Frustrating spins 1/2 on a 12-site fragment of the face-centred cubic lattice

All 12 sites have spin s = 1/2. H = Σ J Sᵢ·Sⱼ over 23 bonds:
J = 1 on 1–3, 1–5, 2–3, 2–5, 3–6, 4–5, 4–8, 5–6, 5–9, 7–8, 7–10, 8–9, 8–11, 8–12, 10–11, 10–12
J = x on 1–6, 2–4, 3–5, 4–9, 7–12, 8–10, 9–11
As x rises from 0, bound the first point x* at which the ground state's total spin changes.

Bounds are rounded outwards (lower ones down, upper ones up), and the intercepts and slopes of the states' lines are rounded up. Percentages come from the printed bounds.

Write H = A + xB. For x ≤ 0, Lieb–Mattis applies to the sublattices {1,2,4,6,7,9,11,12} and {3,5,8,10}, of spins 8×1/2 = 4 and 4×1/2 = 2, so S = 2. Let E be the lowest energy with S = 2, and F that of the other 6 sectors. Certified diagonalization (<0.1 s) gives, at x = 0:
S | multiplets | energy ≥ | slope ⟨B⟩ ≤
0 | 132 | −5.145 | 1.036
1 | 297 | −5.582 | 1.379
2 | 275 | −5.880 | 1.616
3 | 154 | −4.129 | 1.574
4 | 54 | −2.267 | 1.383
5 | 11 | 0.677 | 1.526
The one sector left out has energy ≥ 3.999.

Split B into solvable pieces, with S(…) summing spins:
  0.5 S₄·S(2,9) ≥ −0.5×(1/2)×(1 + 1) = −0.5; likewise S₉·S(4,11)
  S₁·S₆ ≥ −(1/2)×(1/2 + 1) = −0.75; likewise S₇·S₁₂
  0.5 S₂·S₄ ≥ −0.5×(1/2)×(1/2 + 1) = −0.375; likewise S₉·S₁₁
  S₃·S₅ ≥ −(1/2)×(1/2 + 1) = −0.75; likewise S₈·S₁₀
Pairs in several pieces get their full J: 2×0.5 = 1 on 2–4, 4–9 (and pairs equivalent by symmetry). So B ≥ −2×0.5 − 2×0.75 − 2×0.375 − 2×0.75 = −4.75. By Weyl, F ≥ −5.582 − 4.75x while E's state at x = 0 gives E ≤ −5.879 + 1.616x, so x* ≥ 0.297/6.366 ≥ 0.0466.

E and F are concave, so they lie above their chords and below their states' lines ⟨A⟩ + x⟨B⟩. The spin holds while one of E's lines is under F's chords, and has changed once one of F's lines is under E's chords. A coarse scan first finds the spin changed at x = 0.5, so start there.
x = 0.5: E ≥ −5.095 with line −5.846 + 1.505x, and F ≥ −5.11 (S = 1) with line −5.255 + 0.293x.
  −5.846 + 1.505x minus F's chord is −0.264 at 0 and 0.0165 at 0.5, so x* ≥ 0.5×0.264/0.2805 ≥ 0.470.
  −5.255 + 0.293x minus E's chord is 0.625 at 0 and −0.0135 at 0.5, so x* ≤ 0.5×0.625/0.6385 ≤ 0.490.
x = 0.48: E ≥ −5.1245 with line −5.8502 + 1.5122x, and F ≥ −5.1158 (S = 1) with line −5.2764 + 0.3349x.
  [0, 0.48] is safe: at worst, at 0.48, −5.124 < −5.116.
  −5.8502 + 1.5122x minus F's chord is −0.008544 at 0.48 and 0.0159 at 0.5, so x* ≥ 0.48 + 0.02×0.008544/0.024444 ≥ 0.4869.
  −5.2764 + 0.3349x minus E's chord is 0.008852 at 0.48 and −0.01395 at 0.5, so x* ≤ 0.48 + 0.02×0.008852/0.022802 ≤ 0.4878.

So 0.4869 ≤ x* ≤ 0.4878. The width is 0.18% of the lower end, and Weyl's bound reached 9.6% of that end. To first order in x, S = 1 would cross at (−5.582 + 5.88)/(1.616 − 1.379) ≈ 1.26. Classical spins start to cant near 0.461. Further diagonalization finds a ground state with S = 1 at x = 0.489 and 0.5; S = 0 at x = 1, 1.5, 2, 3, 5 and 10.